Electron capture from Be³⁺ (n = 3) into Na¹⁰⁺ (n = 7)

An electron in ℝ³ has H = −½Δ − 11/r_A − 4/r_B in atomic units, with A and B fixed R apart. In ξ = (r_A+r_B)/R and η = (r_B−r_A)/R, the level 8kπ of NaBe¹⁴⁺ has axial angular momentum m = 1, no node in ξ and 6 nodes in η, and 9lπ has one more in η (the names are those of the united atom). How close do their energies E come for 15 ≤ R ≤ 22?

Bounds are rounded outwards (lower ones down, upper ones up). Percentages and the tables' bounds on the gap come from the printed numbers.

A's n = 7 parabolic state with n₁ = 0, n₂ = 5 has E ≈ −121/98 − 4/R − 210/(11R²) − 9996/(121R³), and B's n = 3 state with n₂ = 1 has E ≈ −8/9 − 11/R − 99/(8R²) + 99/(16R³). To order 1/R these uncertified curves meet at 7/(305/882) = 20.2, and with all their terms at 18.4. Their combinations have 5 + 1 = 6 or 7 nodes in η.

With E = −2p²/R², 2r_Ar_B(H−E) is the sum of X = −∂(ξ²−1)∂ + 1/(ξ²−1) + p²(ξ²−1) − 15Rξ on ξ > 1 and Y = −∂(1−η²)∂ + 1/(1−η²) + p²(1−η²) − 7Rη on |η| < 1. Both levels use X's lowest eigenvalue α, with Y's seventh or eighth β. Those never coincide, so 8kπ and 9lπ can't cross. As α + β grows with p and vanishes at a level, the level is above a trial energy exactly when α + β > 0 there. On Laguerre and Legendre series, X and Y are diagonal plus a sum of squares. Dropping the squares beyond a cut gives exact floors under α and β, and zeroing the coefficients beyond it gives ceilings.
At R = 18.28 and p = 15.995, 8kπ has α ≤ −227.25 and β ≤ 227.21, so α + β ≤ −0.04, and 9lπ has α ≥ −227.26 and β ≥ 227.33, so α + β ≥ 0.07. In Y, 255.8(1−η²) − 128.0η crests at η = −0.25 with the value 271.8, 44.6 above 8kπ's β ≈ 227.2, so the electron has to tunnel from B to A.

At 18.28, cuts at N Laguerre and L Legendre terms give:
N | L | 8kπ | 9lπ | apart by at least | time
2 | 15 | [−2.61, −1.53] | [−2.08, −1.40] | overlap | 20 ms
2 | 17 | [−2.08, −1.53] | [−1.62, −1.47] | overlap | 20 ms
2 | 19 | [−1.605, −1.530] | [−1.563, −1.518] | overlap | 20 ms
3 | 21 | [−1.5381, −1.5312] | [−1.5313, −1.5295] | overlap | 20 ms
3 | 24 | [−1.53187, −1.53161] | [−1.53071, −1.53045] | 0.0009 | 20 ms
4 | 27 | [−1.53164, −1.53163] | [−1.53048, −1.53047] | 0.00115 | 20 ms

From 15 to 22 the two trade places. The last column has each one's probability (uncertified) of being on B's side of the crest in Y's potential.
R | 8kπ | 9lπ | gap ≤ | on B
15 | [−1.688, −1.687] | [−1.630, −1.629] | 0.059 | 0.96, 0.05
18.1 | [−1.5381, −1.5380] | [−1.5351, −1.5350] | 0.0031 | 0.95, 0.05
18.22 | [−1.5337, −1.5336] | [−1.5322, −1.5321] | 0.0016 | 0.78, 0.22
18.28 | [−1.531634, −1.531633] | [−1.530472, −1.530471] | 0.00117 | 0.46, 0.54
18.35 | [−1.5298, −1.5297] | [−1.5282, −1.5281] | 0.0017 | 0.13, 0.87
18.4 | [−1.5286, −1.5285] | [−1.5264, −1.5263] | 0.0023 | 0.06, 0.94
22 | [−1.467, −1.466] | [−1.416, −1.415] | 0.052 | <0.01, >0.99

A table says nothing between its rows, but the product RE falls as R grows, by the virial theorem. So on a stretch [x, y] the gap is at least (y × 9lπ's floor at y − x × 8kπ's ceiling at x)/y. For instance,
on [21.25, 22], (21.25×1.477 − 22×1.416)/22 ≥ 0.0106;
on [20.66, 21.25], (20.66×1.486 − 21.25×1.436)/21.25 ≥ 0.00874;
on [20.19, 20.66], (20.19×1.493 − 20.66×1.453)/20.66 ≥ 0.00603;
on [18.2857, 18.2926], (18.2857×1.53146 − 18.2926×1.53009)/18.2926 ≥ 0.000792;
on [18.2789, 18.2857], (18.2789×1.53166 − 18.2857×1.5303)/18.2857 ≥ 0.000790;
on [18.2721, 18.2789], (18.2721×1.53187 − 18.2789×1.53051)/18.2789 ≥ 0.000790;
on [15.26, 15.89], (15.26×1.672 − 15.89×1.597)/15.89 ≥ 0.00870;
on [15, 15.26], (15×1.687 − 15.26×1.62)/15.26 ≥ 0.0382.
55 stretches prove a gap of at least 0.000700, 90 stretches (2.7 s) prove 0.00105, and 172 stretches (4.9 s) prove 0.00114. So the least gap is in [0.00114, 0.00117], which fixes it to 2.6%; its top end is 0.13% of Be³⁺'s n = 3 binding energy.

The slopes of the two series differ by 7/R² − 13.4/R³ − 266/R⁴ = 0.0163 at R = 18.3. With that, Landau–Zener theory (no bound) gives even odds of capture in one passage at the radial speed π(0.00117)²/(2 ln 2 × 0.0163) = 0.00019.